Choosing moments to bound the energy of a nine-site piece of the triangular lattice in the attractive Hubbard model

The sites, with one orbital each, lie on a triangular grid:

   1   2
 3   4   5   6
   7       8
     9

The 13 nearest-neighbour bonds are 1–2, 3–4–5–6, 1–3, 1–4, 2–4, 2–5, 3–7, 4–7, 5–8, 6–8 and 7–9. The Hamiltonian is H = −t Σ hᵢⱼ + U Σ nᵢ↑nᵢ↓, where hᵢⱼ = Σσ (c†ᵢσ cⱼσ + h.c.) hops along a bond. Here t = 1 and U = −6, so energies are in units of t.

E₀ is the lowest energy of this finite lattice model with seven electrons. Which of 11 families of constraints raise a lower bound on it most?

Bounds are rounded outwards (lower ones down, upper ones up), and in the table of candidates, shares between 1.5% and 2% are rounded down. Unless stated otherwise, gaps and percentages come from the printed numbers.

The one-electron levels are −3.348, −1.966, −1.037, −0.139, 0.465, 1, 1.445, 1.542 and 2.037, so seven free electrons leave an open shell, with one in the orbital at −0.139, at a total of −12.84. With the interaction, the best determinant found gives E₀ ≤ −23.166, and a Lanczos vector of spin 1/2 over 10,584 determinants gives E₀ ≤ −24.694. Their difference, 1.528, serves as the correlation energy.

A ground state chosen with total Sᶻ = ½ makes the matrix ⟨A†B⟩ positive semidefinite for A, B in any list of operators, and has ⟨A†(Σnᵢ − 7)⟩ = ⟨A†(Sᶻ − ½)⟩ = 0, so the least ⟨H⟩ under these conditions is a lower bound. The first list has 1, cᵢσ, nᵢ, nᵢ↑nᵢ↓, cᵢ↑cᵢ↓, the spins Sᵢ and their adjoints. Averaging over the symmetry (6↔8) leaves 398 unknown moments, and the bound is −30.841, which up to rounding is the free value plus U for three pairs. No state has the optimal moments found. They make site 7 empty, single and double with probabilities p₀ = 0.513, p₁ = 0.005 and p₂ = 0.482, for which Cauchy–Schwarz limits √(⟨h₃₇⟩² + ⟨h₄₇⟩² + ⟨h₇₉⟩²) to √(8p₁)(√p₀ + √p₂) = 0.28, yet they have √(1.002² + 0.637² + 1.525²) = 1.93.

At site 1 the equations of motion are
  [c₁↑, H] = −c₂↑ − c₃↑ − c₄↑ − 6n₁↓c₁↑,
  [n₁↓c₁↑, H] = −6n₁↓c₁↑ − (n₁↓c₂↑ − S⁻₁c₂↓ + c†₂↓c₁↑c₁↓) − (n₁↓c₃↑ − S⁻₁c₃↓ + c†₃↓c₁↑c₁↓) − (n₁↓c₄↑ − S⁻₁c₄↓ + c†₄↓c₁↑c₁↓).
They suggest some of these 11 candidates, each taken together with adjoints, spin-rotated images and i ↔ j:
- Hubbard operators: nᵢ↓cᵢ↑ on the 9 sites
- hops: Σσ c†ᵢσ cⱼσ on the 13 bonds
- triplet pairs: cᵢ↑cⱼ↑ on the 13 bonds
- spin-dressed electrons: Sᶻᵢcⱼ↑ + S⁻ᵢcⱼ↓ on the 13 bonds
- charge-dressed electrons: nᵢcⱼ↑ on the 13 bonds
- pair-dressed holes: c†ⱼ↓cᵢ↑cᵢ↓ on the 13 bonds
- assisted hops: Σσ (nᵢ,−σ − ½)c†ᵢσ cⱼσ on the 13 bonds
- distant pair dressings: c†ₖ↓cᵢ↑cᵢ↓ on the 12 pairs i, k two bonds apart
- distant pairs: cᵢσ cₖσ′ on the 12 pairs i, k two bonds apart
- two-site density matrices: ρ ⪰ 0 on the 13 bonds
- stationarity conditions: ⟨[H, A†B]⟩ = 0, true of any eigenstate, for A and B of the form cᵢ↑ or nᵢ↓cᵢ↑

Each round tries every candidate left. The table gives the share of the remaining gap that it closes, and the best is kept. A row ends when its family is kept, and too large means over 3500 moments. Nothing tried in round 6 reaches 2%, so we stop there. Figures for sets whose bounds aren't printed use unrounded values.

candidate | round 1 | round 2 | round 3 | round 4 | round 5 | round 6
Hubbard operators | 79%
hops | 44% | 0% | <0.1% | <0.1% | <0.1% | 1%
triplet pairs | 0% | 0% | 0% | 0% | 0% | <0.1%
spin-dressed electrons | 54% | 15% | 23% | too large | too large | too large
charge-dressed electrons | 0% | 32%
pair-dressed holes | 0% | 30% | 42%
assisted hops | 53% | 1.7% | 0.2% | too large | too large | too large
distant pair dressings | 0% | 12% | 12% | too large | too large | too large
distant pairs | 0% | 0% | 0% | 0% | 0% | 0%
two-site density matrices | 49% | 14% | 12% | 4%
stationarity conditions | 0% | 0.5% | 1% | 1% | 2%

round | added | moments | largest block | seconds for the kept set | E₀ ≥ | gap/correlation energy
1 | Hubbard operators | 570 | 23 | 0.2 | −26.003 | 86%
2 | charge-dressed electrons | 1501 | 39 | 1.7 | −25.582 | 58%
3 | pair-dressed holes | 2960 | 62 | 9.5 | −25.212 | 34%
4 | two-site density matrices | 2960 | 62 | 7.4 | −25.191 | 33%
5 | stationarity conditions | 3127 | 62 | 11 | −25.181 | 32%

The charge-dressed electrons work together with the Hubbard operators: they raise the bound by under 0.001 in round 1, but by 0.421 in round 2. Once the Hubbard operators are in, the gain from spin-dressed electrons falls from 3.340 to 0.192. Leaving one family out of the final set multiplies its gap by 4.1 (Hubbard operators), 1.68 (charge-dressed electrons), 1.58 (pair-dressed holes), 1.05 (two-site density matrices) and 1.02 (stationarity conditions).

Here are some uncertified moments of the optima found, beside the symmetry-averaged trial state's.

moment | round 1 | round 2 | round 5 | trial state
⟨n₁⟩ | 0.732 | 0.728 | 0.686 | 0.581
⟨n₂⟩ | 0.778 | 0.774 | 0.786 | 0.770
⟨n₃⟩ | 0.763 | 0.715 | 0.743 | 0.756
⟨n₄⟩ | 0.665 | 0.644 | 0.607 | 0.595
⟨n₅⟩ | 0.824 | 0.851 | 0.866 | 0.787
⟨n₁↑n₁↓⟩ | 0.277 | 0.263 | 0.234 | 0.177
⟨n₂↑n₂↓⟩ | 0.295 | 0.284 | 0.274 | 0.242
⟨n₃↑n₃↓⟩ | 0.283 | 0.251 | 0.251 | 0.239
⟨n₄↑n₄↓⟩ | 0.206 | 0.184 | 0.167 | 0.156
⟨n₅↑n₅↓⟩ | 0.287 | 0.291 | 0.299 | 0.254
⟨h₁₂⟩ | 0.779 | 0.748 | 0.689 | 0.596
⟨h₁₃⟩ | 0.758 | 0.721 | 0.733 | 0.757
⟨h₁₄⟩ | 0.698 | 0.736 | 0.738 | 0.793
⟨h₂₄⟩ | 0.753 | 0.742 | 0.741 | 0.808
⟨h₂₅⟩ | 0.744 | 0.759 | 0.812 | 0.817

The mean occupations per one-electron orbital, each rounded on its own, are:

level | round 1 | round 2 | round 5 | trial state
−3.348 | 1.881 | 1.864 | 1.824 | 1.797
−1.966 | 1.713 | 1.702 | 1.675 | 1.680
−1.037 | 1.452 | 1.468 | 1.491 | 1.519
−0.139 | 0.880 | 0.840 | 0.910 | 0.937
0.465 | 0.502 | 0.451 | 0.384 | 0.315
1.000 | 0.202 | 0.257 | 0.247 | 0.242
1.445 | 0.189 | 0.193 | 0.215 | 0.233
1.542 | 0.115 | 0.121 | 0.128 | 0.135
2.037 | 0.067 | 0.103 | 0.126 | 0.141

With the multipliers checked in interval arithmetic, the families kept give −25.181 ≤ E₀ ≤ −24.694. For other values of U, here is the bracket with the first list and Hubbard operators, and the share of it that one more family closes.

U | −8 | −2 | 1 | 2 | 4 | 8 | 16
E₀ ≤ | −29.851 | −15.976 | −11.626 | −10.636 | −9.208 | −7.682 | −6.507
E₀ ≥ | −31.372 | −16.359 | −11.730 | −10.952 | −9.923 | −8.794 | −7.851
hops | 0% | 0% | 0% | 0% | 0% | 0% | 0.4%
triplet pairs | 0% | 0% | 0% | 0% | 0% | 0% | 0%
spin-dressed electrons | 14% | 29% | 62% | 63% | 63% | 62% | 61%
charge-dressed electrons | 32% | 41% | 44% | 36% | 26% | 22% | 25%
pair-dressed holes | 30% | 35% | 28% | 22% | 16% | 11% | 8%
assisted hops | 3% | 0.4% | 1% | 3% | 7% | 14% | 24%
distant pair dressings | 12% | 19% | 20% | 17% | 13% | 9% | 7%
distant pairs | 0% | 0% | 0% | 0% | 0% | 0% | 0%
two-site density matrices | 18% | 12% | 6% | 9% | 13% | 16% | 22%
stationarity conditions | 1% | 1% | 1% | 1% | 1% | 2% | 4%